Ground-state bootstrap of two coupled Kerr oscillators with one-photon driving

Bosonic modes a and b have, with no cut-off on the number of quanta,
  H = a†²a² − 3a†a + (a† + a) + 2b†²b² + b†b + 0.5(b† + b) − 2(a†b† + ab) − 0.25(a†b + b†a).
Bound its lowest eigenvalue E₀ on both sides.

Bounds, including derived ones, are rounded outwards (lower ones down, upper ones up). Widths and growth factors come from the printed numbers, and keep two significant digits.

Means are taken in a ground state, averaged over complex conjugation, so they are real. The equations of motion are
  [a, H] = 2a†a² − 3a − 2b† − 0.25b + 1
  [b, H] = 4b†b² − 2a† − 0.25a + b + 0.5
Stationarity, ⟨[O, H]⟩ = 0, gives
  O = a: 2⟨a†a²⟩ − 3⟨a⟩ − 2.25⟨b⟩ + 1 = 0
  O = b: 4⟨b†b²⟩ − 2.25⟨a⟩ + ⟨b⟩ + 0.5 = 0
  O = a²: 4⟨a†a³⟩ − 4⟨a²⟩ − 0.5⟨ab⟩ − 4⟨b†a⟩ + 2⟨a⟩ = 0
  O = a†b: −2⟨a†b†a²⟩ + 4⟨b†²ab⟩ − 2⟨a²⟩ − 0.25⟨a†a⟩ + 4⟨b†a⟩ + 2⟨b²⟩ + 0.25⟨b†b⟩ + 0.5⟨a⟩ − ⟨b⟩ = 0
  O = ab: 2⟨a†a²b⟩ + 4⟨b†ab²⟩ − 0.25⟨a²⟩ − 2⟨a†a⟩ − 2⟨ab⟩ − 0.25⟨b²⟩ − 2⟨b†b⟩ + 0.5⟨a⟩ + ⟨b⟩ − 2 = 0
No operator lowers the ground energy, so ⟨O†[H, O]⟩ ≥ 0:
  O = a: −2⟨a†²a²⟩ + 3⟨a†a⟩ + 2⟨ab⟩ + 0.25⟨b†a⟩ − ⟨a⟩ ≥ 0
  O = a†: 2⟨a†²a²⟩ + ⟨a†a⟩ − 2⟨ab⟩ − 0.25⟨b†a⟩ + ⟨a⟩ − 3 ≥ 0
  O = b: −4⟨b†²b²⟩ + 2⟨ab⟩ + 0.25⟨b†a⟩ − ⟨b†b⟩ − 0.5⟨b⟩ ≥ 0
  O = b†: 4⟨b†²b²⟩ − 2⟨ab⟩ − 0.25⟨b†a⟩ + 9⟨b†b⟩ + 0.5⟨b⟩ + 1 ≥ 0
  O = a†a: 2⟨ab⟩ + 0.25⟨b†a⟩ − ⟨a⟩ ≥ 0
  O = a†b: 2⟨a†²b†a²b⟩ − 4⟨a†b†²ab²⟩ + 2⟨a†a²b⟩ + 0.25⟨a†b†a²⟩ − 2⟨b†ab²⟩ − 0.25⟨b†²ab⟩ − 4⟨b†²b²⟩ − 0.5⟨a†ab⟩ + ⟨b†ab⟩ + 4⟨ab⟩ + 0.25⟨b†a⟩ − 4⟨b†b⟩ − 0.5⟨b⟩ ≥ 0

For a short certificate, H equals −12.2 + v†Gv, where the positive pivots of G's Gaussian elimination show that it is a sum of squares:
  v = (b†b, a†a, b, a, b†, a†, 1), G = [2, 0, −1.018, −0.4443, 1.018, 0.4443, −2.113; 0, 1, −0.3782, −0.5499, 0.3782, 0.5499, −2.815; −1.018, −0.3782, 2.2791, −0.3561, 0, −1.226, 1.786; −0.4443, −0.5499, −0.3561, 0.8305, −0.774, 0, 2.26; 1.018, 0.3782, 0, −0.774, 0.9469, 0.1061, −2.304; 0.4443, 0.5499, −1.226, 0, 0.1061, 0.7995, −1.8099; −2.113, −2.815, 1.786, 2.26, −2.304, −1.8099, 10.4536], pivots ≈ 2.0, 1.0, 1.6, 0.043, 0.0089, 0.0059, 0.083
So E₀ ≥ −12.2.

By themselves, squares O†O with O above degree 2 add nothing, since their leading terms can't cancel. They count in the rows that impose both ⟨O†O⟩ ≥ 0 and ⟨O†[H, O]⟩ ≥ 0. The table has the least and greatest ⟨H⟩ that the constraints allow, for all O up to a degree, from exactly checked semidefinite duals. The width between them is relative to 2.08, the best upper bound's gain over the best coherent state, whose energy is about −9.600.

constraints | free moments | lower | upper | width | seconds
squares only | 37 | −11.686 | none | — | 0.03
both, degree 2 | 51 | −11.6849 | −5.25 | 3.1 | 0.1
both, degree 3 | 120 | −11.67517 | −11.630 | 0.022 | 2
both, degree 4 | 228 | −11.67505236 | −11.6750439 | 4.1×10⁻⁶ | 31

A trial state with 30 oscillator states a mode gives E₀ ≤ −11.67505233. With constraints left out at degree 3, each bound's distance from the opposite end of the best interval, [−11.67505236, −11.67505233], grows by the factor in brackets:

restriction | lower | upper
O above degree 2 only annihilates | −11.6808 (×49) | −6.80 (×110)
O above degree 2 has at most one creation operator | −11.6776 (×22) | −8.53 (×70)
no O above degree 2 mixes modes | −11.6779 (×24) | −8.77 (×64)
⟨O†[H, O]⟩ ≥ 0 only to degree 2, stationarity kept | −11.67594 (×7.5) | −8.71 (×66)
⟨O†O⟩ only to degree 2 | −11.6814 (×54) | −11.27 (×9.0)

With ⟨H⟩ at most the trial state's energy, the constraints bound other means, beside uncertified values.

mean of | certified at degree 3 | an optimum with squares only
a†a | [2.81618, 2.81668] | 2.82
b†b | [1.02710, 1.02733] | 1.03
a†²a² | [6.1349, 6.1372] | 6.12
a† + a | [−3.09557, −3.09488] | −3.09
a†² + a² | [3.66521, 3.66609] | 3.64
a†b + b†a | [2.51962, 2.52023] | 2.51
a†b† + ab | [3.51414, 3.51452] | 3.52
a†b†ab | [3.24160, 3.24220] | 3.25

The best coherent state, rounded to a = −1.6 and b = −0.9, gives E₀ ≤ −9.584. The ratio ⟨a†²a²⟩/⟨a†a⟩² is in [0.7732, 0.7739], so the number distribution is narrower than Poisson's. The variance of a + a† is in [0.7150, 0.7212], below the vacuum's 1. The covariance of a†a and b†b is positive, in [0.3479, 0.3498].